The lowest energy per electron in the pair-hopping model on the stacked kagome lattice

Spin-½ electrons move on an infinite three-dimensional lattice with sites A, B and C in each cell. Each cell's bonds, with the far end's cell offset in brackets, are of two types:
  α: A–B, A–C, B–C, B–A(1,0,0), C–A(0,1,0), B–C(1,−1,0)
  β (between layers): A–A(0,0,1), B–B(0,0,1), C–C(0,0,1)
Each site has six bonds.

  H = Σ_bonds [−t T_ij − W P_ij] + Σ_sites U d_i,

with T_ij = Σ_σ (c†_iσ c_jσ + h.c.), n_i = n_i↑ + n_i↓, d_i = n_i↑ n_i↓ and P_ij = c†_i↑ c†_i↓ c_j↓ c_j↑ + h.c. Here t = 1, W = 2 and U = −2. What is the least x = x_c for which H + xN ≥ 0 at every electron number N? Then −x_c is the infimum of the energy per electron.

Bounds are rounded outwards (lower ones down, upper ones up), and Lanczos's values of Δ up. Percentages come from the printed bounds.

A lower bound on x_c. A pair of energy Δ shows that x_c ≥ −Δ/2. At wave vector k the one-electron levels solve ε³ + (6 cos k₃)ε² − (2 cos k₁ + 2 cos k₂ + 2 cos(k₁ − k₂) − 6 cos 2k₃)ε + 4 + 4 cos k₁ + 4 cos k₂ − 6 cos k₃ − 2 cos(k₁ + k₃) − 2 cos(k₁ − k₃) + 4 cos(k₁ − k₂) − 2 cos(k₂ + k₃) − 2 cos(k₂ − k₃) − 2 cos(k₁ − k₂ + k₃) − 2 cos(k₁ − k₂ − k₃) + 2 cos 3k₃ = 0. Apply c†_A↑ c†_A↓ + c†_B↑ c†_B↓ + c†_C↑ c†_C↓, summed over the cells R with phase exp(ik·R) at k = (0, 0, 0), to the empty lattice. Lanczos's recursion from this state has the diagonal elements −14, −4/3, −292/195, ≈−2.0111, ≈−2.0658 and squared couplings 24, 260/9, 101604/4225, ≈26.155. Numbers marked ≈ are rounded from exact fractions, which the later steps use. Two vectors give Δ = −23/3 − √(361/9 + 24) ≤ −15.6736, and further ones −15.9091, −15.9448 and −15.9513.
A larger basis has every configuration, up to translation, that H reaches in a few steps from a pair within one site. With 75 of them, the lowest Δ is about −15.911 at k = (0, 0, 0), −12.279 at (0, 0, π/2), −8.828 at (0, 0, π), −12.259 at (0, π, 0), −9.014 at (0, π, π/2), −6.153 at (0, π, π) and −8.572 at (2π/3, 2π/3, 2π/3). At k = (0, 0, 0) the proved bounds are:
steps | configurations | x_c is at least
1 | 21 | 7.8399
2 | 75 | 7.9556
3 | 195 | 7.9728
4 | 411 | 7.9758
5 | 747 | 7.9762
One electron at k = (0, 0, 0) has energy at most −6.0000, so x_c ≥ 6, which is no better.

An upper bound. Spread the terms of one cell of H + xN over equivalent places in a cluster operator h, or in several (I, II, …). The whole is then a positive sum of symmetric copies of these, so if the empty state is lowest in each, it is an exact ground state. The table has the least x for which this was proved, with each type of term's total shared equally and with the shares optimized. In equal sharing, each of several clusters counts once for every symmetric copy that it has per cell. All sites are equivalent. Sites are named by position, so B100 is site B of cell (1,0,0).
row | sites | bonds | equal weights | optimized | excess over 7.9762 | seconds
(a) | A000 A001; A000 B000 | 1β; 1α | 10.447 | 10.447 | 31% | <0.1
(b) | A000 B000 A001 | 1α 1β | 11.223 | 9.697 | 22% | <0.1
(c) | A000 B000 A001 B001 | 2α 2β | 9.492 | 9.492 | 19% | <0.1
(d) | A000 B000 C000 A001 | 3α 1β | 10.052 | 9.275 | 16% | <0.1
(e) | A000 B000 C000 A001 B001 | 4α 2β | 9.535 | 9.084 | 14% | <0.1
(f) | A000 A001 B001 C001 A002 | 3α 2β | 11.393 | 9.032 | 13% | <0.1
(g) | A000 B000 C000 A001 B001 C001 | 6α 3β | 8.972 | 8.972 | 12% | 0.1
(h) | A010 B010 C010 B011 C100 A110 | 6α 1β | 12.038 | 8.832 | 11% | 0.2
(i) | A000 B000 C000 A001 B001 C001 A002 | 6α 4β | 9.677 | 8.839 | 11% | 0.8
(j) | B010 A011 B011 C011 B012 C101 A111 | 6α 2β | 11.349 | 8.646 | 8.4% | 0.7

Row (a), with sites numbered from 1 as listed, has bonds β 12 in I and α 12 in II. At x = 10.45, take
  h on I = −3 T_12 − 6 P_12 − 2(d_1 + d_2)/2 + 10.45(n_1 + n_2)/2.
  h on II = −6 T_12 − 12 P_12 − 4(d_1 + d_2)/2 + 20.9(n_1 + n_2)/2.
With 1, 2, … electrons the lowest levels are all positive: about 2.23, 0.004, 11.68, 18.90 on I; 4.45, 0.008, 23.35, 37.80 on II. So x_c ≤ 10.45. The table's 10.447 has a separate certificate, not shown, with less rounded coefficients.

Row (b) has bonds α 12, β 13. At x = 9.7, take
  h = −6 T_12 − 3 T_13 − 12 P_12 − 6 P_13 − 13.467 d_1 + 0.106 d_2 + 7.361 d_3 + 19.782 n_1 + 8.74 n_2 + 0.578 n_3.
The levels are all positive: about 0.003, 0.007, 3.52, 10.73, 37.89, 52.20. So x_c ≤ 9.7. The table's 9.697 has a separate certificate.

Row (g) has bonds α 12 13 23 45 46 56, β 14 25 36. At x = 8.98, take
  h = −6(T_12 + T_13 + T_23 + T_45 + T_46 + T_56)/6 − 3(T_14 + T_25 + T_36)/3 − 12(P_12 + P_13 + P_23 + P_45 + P_46 + P_56)/6 − 6(P_14 + P_25 + P_36)/3 − 6(d_1 + d_2 + d_3 + d_4 + d_5 + d_6)/6 + 26.94(n_1 + n_2 + n_3 + n_4 + n_5 + n_6)/6.
The levels are all positive: about 1.49, 0.009, 3.72, 3.12, 9.19, 9.80, 17.59, 19.52, 28.52, 32.49, 42.39, 47.88. So x_c ≤ 8.98. The table's 8.972 has a separate certificate.

Row (h) has bonds α 12 13 23 25 26 56, β 24. At x = 8.84, take
  h = −6.176(T_12 + T_23 + T_25 + T_26)/4 + 0.176(T_13 + T_56)/2 − 3 T_24 − 15.736(P_12 + P_23 + P_25 + P_26)/4 + 3.736(P_13 + P_56)/2 − 6 P_24 + 1.553(d_1 + d_3 + d_5 + d_6)/4 − 8.391 d_2 + 0.838 d_4 + 4.995(n_1 + n_3 + n_5 + n_6)/4 + 17.864 n_2 + 3.661 n_4.
The levels are all positive: about 0.66, 0.008, 0.96, 1.31, 2.60, 4.03, 6.09, 7.34, 11.04, 13.68, 35.36, 47.04. So x_c ≤ 8.84. The table's 8.832 has a separate certificate.

Row (j) is best, and equal weights reach only 8.972. Result: 7.9762 ≤ x_c ≤ 8.646. So no larger complex can lie more than 0.6698 per electron below the best of the trial states. The upper bound comes from row (j), by a separate certificate that is not shown.